Tsirelson's bound for a Bell operator with 6 + 4 observables

Hermitian operators Aᵢ on one system and Bⱼ on another all square to 1. Let E₀ be the least mean of H over all such operators and all states. Does the bound for numbers ±1 still hold?
  (a) H = A₁(B₁ + B₂ + B₃ + B₄) + A₂(B₁ + B₂ + B₃ − B₄) + A₃(B₁ + B₃ + B₄) + A₄(B₁ − B₄) + A₅(B₂ + B₃ + B₄) + A₆(B₂ + B₄)
  (b) H = A₁(B₁ + 2B₂ + 2B₃ + B₄) + A₂(2B₁ − B₂ − B₃ − B₄) + A₃(B₁ − 2B₃ + B₄) + A₄(B₁ + B₄) + A₅(2B₂ + B₃ − 2B₄) + A₆(2B₂ + B₄)
  (c) H = A₁(2B₁ + B₂ + 2B₃ + B₄) + A₂(B₁ + 2B₂ − B₃ + 2B₄) + A₃(2B₁ + B₃ − 2B₄) + A₄(B₁ + 2B₄) + A₅(2B₂ − B₃ − B₄) + A₆(B₂ − B₄)

Bounds are rounded outwards (lower ones down, upper ones up). Percentages come from the rounded numbers as printed.

(a) Write H = Σ AᵢCᵢ. With numbers ±1, the best A's give −Σ|Cᵢ|, and B₁ = 1 loses nothing. The signs of the B's give Σ|Cᵢ| = 14 for ++++, 10 for +++−, 6 for ++−+, 6 for ++−−, 6 for +−++, 8 for +−+−, 4 for +−−+, 10 for +−−−. So classically H ≥ −14.

For operators, with braces for anticommutators,
  C₁² = 4 + {B₁, B₂} + {B₁, B₃} + {B₁, B₄} + {B₂, B₃} + {B₂, B₄} + {B₃, B₄}
  C₂² = 4 + {B₁, B₂} + {B₁, B₃} − {B₁, B₄} + {B₂, B₃} − {B₂, B₄} − {B₃, B₄}
  C₃² = 3 + {B₁, B₃} + {B₁, B₄} + {B₃, B₄}
  C₄² = 2 − {B₁, B₄}
  C₅² = 3 + {B₂, B₃} + {B₂, B₄} + {B₃, B₄}
  C₆² = 2 + {B₂, B₄}
Weights are chosen roughly in proportion to 1/√⟨Cᵢ²⟩ at a numerical minimum of ⟨H⟩. The anticommutators cancel or fit into squares: W = 2C₁² + 3C₂² + 2C₃² + 6C₄² + 2C₅² + 3C₆² = 50 + 5{B₁, B₂} + 7{B₁, B₃} − 5{B₁, B₄} + 7{B₂, B₃} + 4{B₂, B₄} + 3{B₃, B₄} = 93 − [(1/3)(5B₁ − 4B₂ − 3B₃ + 3B₄)² + (1/6)(2B₁ + 5B₂ − 6B₃)² + (1/7)(−6B₂ + 7B₃)² + (5/14)B₂²] ≤ 93. As ⟨AᵢCᵢ⟩² ≤ ⟨Cᵢ²⟩, Cauchy–Schwarz gives ⟨H⟩² ≤ (1/2 + 1/3 + 1/2 + 1/6 + 1/2 + 1/3)·93 = 217, and E₀ ≥ −√217 ≥ −14.7310.

In a singlet, spin components along unit vectors a and b have the mean product −a·b, so an Aᵢ along Cᵢ gives minus its length. With Pauli matrices Z and X, take B₁ = Z, B₂ = (12/13)Z + (5/13)X, B₃ = (12/13)Z + (5/13)X, B₄ = (3/5)Z + (4/5)X. Then
  C₁ = (224/65)Z + (102/65)X, of length 2√15145/65
  C₂ = (146/65)Z − (2/65)X, of length 2√5330/65
  C₃ = (164/65)Z + (77/65)X, of length √1313/13
  C₄ = (2/5)Z − (4/5)X, of length 2√5/5
  C₅ = (159/65)Z + (102/65)X, of length 3√3965/65
  C₆ = (99/65)Z + (77/65)X, of length 11√130/65
and ⟨H⟩ ≤ −14.5504, which breaks the classical bound.

Hence −14.7310 ≤ E₀ ≤ −14.5504, a gap of 33% of the trial state's violation of the classical bound (14.5504 − 14 = 0.5504).

(b) The signs of the B's give Σ|Cᵢ| = 13 for ++++, 13 for +++−, 13 for ++−+, 9 for ++−−, 9 for +−++, 9 for +−+−, 17 for +−−+, 15 for +−−−. So classically H ≥ −17.

For operators,
  C₁² = 10 + 2{B₁, B₂} + 2{B₁, B₃} + {B₁, B₄} + 4{B₂, B₃} + 2{B₂, B₄} + 2{B₃, B₄}
  C₂² = 7 − 2{B₁, B₂} − 2{B₁, B₃} − 2{B₁, B₄} + {B₂, B₃} + {B₂, B₄} + {B₃, B₄}
  C₃² = 6 − 2{B₁, B₃} + {B₁, B₄} − 2{B₃, B₄}
  C₄² = 2 + {B₁, B₄}
  C₅² = 9 + 2{B₂, B₃} − 4{B₂, B₄} − 2{B₃, B₄}
  C₆² = 5 + 2{B₂, B₄}
Then W = 2C₁² + 2C₂² + 2C₃² + 4C₄² + 2C₅² + 3C₆² = 87 − 4{B₁, B₃} + 4{B₁, B₄} + 14{B₂, B₃} + 4{B₂, B₄} − 2{B₃, B₄} = 129 − [(1/7)(7B₁ + 4B₃ − 4B₄)² + (1/21)(−14B₂ + 15B₃ + 6B₄)² + (1/5)(−4B₂ + 5B₃)² + (7/15)B₂²] ≤ 129. So ⟨H⟩² ≤ (1/2 + 1/2 + 1/2 + 1/4 + 1/2 + 1/3)·129 = 1333/4, and E₀ ≥ −√1333/2 ≥ −18.2552.

Take B₁ = Z, B₂ = −(3/5)Z − (4/5)X, B₃ = −(4/5)Z − (3/5)X, B₄ = (4/5)Z − (3/5)X. Then
  C₁ = −Z − (17/5)X, of length √314/5
  C₂ = (13/5)Z + 2X, of length √269/5
  C₃ = (17/5)Z + (3/5)X, of length √298/5
  C₄ = (9/5)Z − (3/5)X, of length 3√10/5
  C₅ = −(18/5)Z − X, of length √349/5
  C₆ = −(2/5)Z − (11/5)X, of length √5
and ⟨H⟩ ≤ −18.1465, which breaks the classical bound.

Hence −18.2552 ≤ E₀ ≤ −18.1465, a gap of 9.5% of the trial state's violation of the classical bound (18.1465 − 17 = 1.1465).

(c) The signs of the B's give Σ|Cᵢ| = 14 for ++++, 14 for +++−, 14 for ++−+, 12 for ++−−, 14 for +−++, 14 for +−+−, 10 for +−−+, 8 for +−−−. So classically H ≥ −14.

For operators,
  C₁² = 10 + 2{B₁, B₂} + 4{B₁, B₃} + 2{B₁, B₄} + 2{B₂, B₃} + {B₂, B₄} + 2{B₃, B₄}
  C₂² = 10 + 2{B₁, B₂} − {B₁, B₃} + 2{B₁, B₄} − 2{B₂, B₃} + 4{B₂, B₄} − 2{B₃, B₄}
  C₃² = 9 + 2{B₁, B₃} − 4{B₁, B₄} − 2{B₃, B₄}
  C₄² = 5 + 2{B₁, B₄}
  C₅² = 6 − 2{B₂, B₃} − 2{B₂, B₄} + {B₃, B₄}
  C₆² = 2 − {B₂, B₄}
Then W = 2C₁² + 2C₂² + 3C₃² + 3C₄² + 3C₅² + 6C₆² = 112 + 8{B₁, B₂} + 12{B₁, B₃} + 2{B₁, B₄} − 6{B₂, B₃} − 2{B₂, B₄} − 3{B₃, B₄} = 146 − [(−4B₁ + 2B₂ + 3B₃ + B₄)² + 2(B₁ + B₄)²] ≤ 146. So ⟨H⟩² ≤ (1/2 + 1/2 + 1/3 + 1/3 + 1/3 + 1/6)·146 = 949/3, and E₀ ≥ −17.7858.

Take B₁ = Z, B₂ = X, B₃ = (4/5)Z − (3/5)X, B₄ = (4/5)Z + (3/5)X. Then
  C₁ = (22/5)Z + (2/5)X, of length 2√122/5
  C₂ = (9/5)Z + (19/5)X, of length √442/5
  C₃ = (6/5)Z − (9/5)X, of length 3√13/5
  C₄ = (13/5)Z + (6/5)X, of length √205/5
  C₅ = −(8/5)Z + 2X, of length 2√41/5
  C₆ = −(4/5)Z + (2/5)X, of length 2√5/5
and ⟨H⟩ ≤ −17.1054, which breaks the classical bound.

Hence −17.7858 ≤ E₀ ≤ −17.1054, a gap of 22% of the trial state's violation of the classical bound (17.1054 − 14 = 3.1054).